Rydberg blockade on a 4×3 array, at detuning Δ = 0.5

12 atoms sit on a square grid of spacing 1:
  1  2  3
  4  5  6
  7  8  9
 10 11 12
A radius of 1.6 blockades 29 pairs. No such pair may be doubly excited. In units of half the Rabi frequency, H = −Σ σˣᵢ − Δk on the allowed configurations, where k counts excited atoms and Δ = 0.5. Bound the lowest energy E₀.

Bounds, including those on Hψ/ψ, ⟨k⟩ and the cliques' levels, are rounded outwards (lower ones down, upper ones up). Widths come from the printed bounds.

Keeping the blockade only inside the cliques {1,4}, {2,3,5,6}, {7,8,10,11}, {9,12} enlarges the space, which can only lower the energy. Each clique is then a superatom whose drive grows as √size, with lowest level −(0.5 + √(0.25 + 4×4))/2 > −2.266 and −(0.5 + √(0.25 + 4×2))/2 > −1.687, so E₀ ≥ −2×2.266 − 2×1.687 = −7.906.

Off-diagonal elements are ≤ 0, so E₀ ≥ min Hψ/ψ for any ψ > 0 (Barta). The N(k) configurations with k excitations leave at most F(k) atoms free to be excited. Take ψ = 0.67ᵏ. Then Hψ/ψ (last column) is lowest for an excited set that leaves the most free:
k | N | such a set | its free atoms | F | −k/0.67 − 0.5k − 0.67F ≥
0 | 1 | {} | {1…12} | 12 | −8.04
1 | 12 | {1} | {3,6…12} | 8 | −7.36
2 | 37 | {1,3} | {7…12} | 6 | −8.01
3 | 34 | {1,3,7} | {9,12} | 2 | −7.32
4 | 9 | {1,3,7,9} | {} | 0 | −7.98
So this ψ gives E₀ ≥ −8.04. From above, ψ = 0.65ᵏ weights the rows by N×0.4225ᵏ ≈ 1, 5.07, 6.60, 2.56, 0.287. The unrounded weights give ⟨k⟩ ≥ 1.746, so E₀ ≤ −(0.5 + 2/0.65)⟨k⟩ ≤ −6.24.

Now let ψ be any function of k. Barta gives E₀ ≥ −7.66 if every ratio r(k) = ψ(k+1)/ψ(k) has F(k)r(k) ≤ 7.66 − 0.5k − k/r(k−1). Rounding each down:
  r(0) = 7.66/12 → 0.638
  r(1) = (7.66 − 0.5 − 1/0.638)/8 → 0.699
  r(2) = (7.66 − 1 − 2/0.699)/6 → 0.633
  r(3) = (7.66 − 1.5 − 3/0.633)/2 → 0.71
and finally 7.66 − 2 − 4/0.71 ≈ 0.026 ≥ 0. This is a tridiagonal eigenproblem with squared off-diagonals (k+1)F(k) = 12, 16, 18, 8. Rayleigh's upper bound replaces F(k) by its mean (k+1)N(k+1)/N(k), giving 12, 2²×37/12 ≈ 12.3, 3²×34/37 ≈ 8.27, 4²×9/34 ≈ 4.24.

Or each excited atom brings its own factor:
atoms | neighbours | factor | true occupation ≈
1, 3, 10, 12 | 1: {2,4,5} | 0.75 | 0.35
2, 11 | 2: {1,3,4,5,6} | 0.32 | 0.03
4, 6, 7, 9 | 4: {1,2,5,7,8} | 0.75 | 0.15
5, 8 | 5: {1,2,3,4,6,7,8,9} | 0.32 | 0.01
Of the 93 configurations, none is worse than the first of these three:
  {1,3,7,9} excited, none free: −2 − 4/0.75 ≥ −7.334
  {1,3,9,10} excited, none free: −2 − 4/0.75 ≥ −7.334
  {1,3,10,12} excited, none free: −2 − 4/0.75 ≥ −7.334
So E₀ ≥ −7.334, against −8.04 with one factor.

Barta's and Rayleigh's bounds, each optimized separately, with parameters counted after symmetry and widths relative to the 4.6446 that driving provably gains below −2:
  ψ(k), from the two tridiagonal eigenvalues (4 parameters): [−7.6573, −6.3123], 29%
  a factor per excited atom (4 parameters): [−7.3033, −6.6201], 15%
  × a function of k (7 parameters): [−6.9868, −6.6279], 7.7%
  × a factor per free atom (10 parameters): [−6.7349, −6.6432], 2.0%
  × pair factors at distance 2 in the blockade graph (17 parameters): [−6.6830, −6.6442], 0.84%
  eigenvector (all 93 configurations): [−6.6447, −6.6446]

Eigenvectors also give E₀ ≥ −6.1511 at Δ = 0.25 and −7.1913 at 0.75. By concavity in Δ, the ground state's ⟨k⟩ lies between 4(6.6446 − 6.1511) = 1.974 and 4(7.1913 − 6.6446) = 2.1868.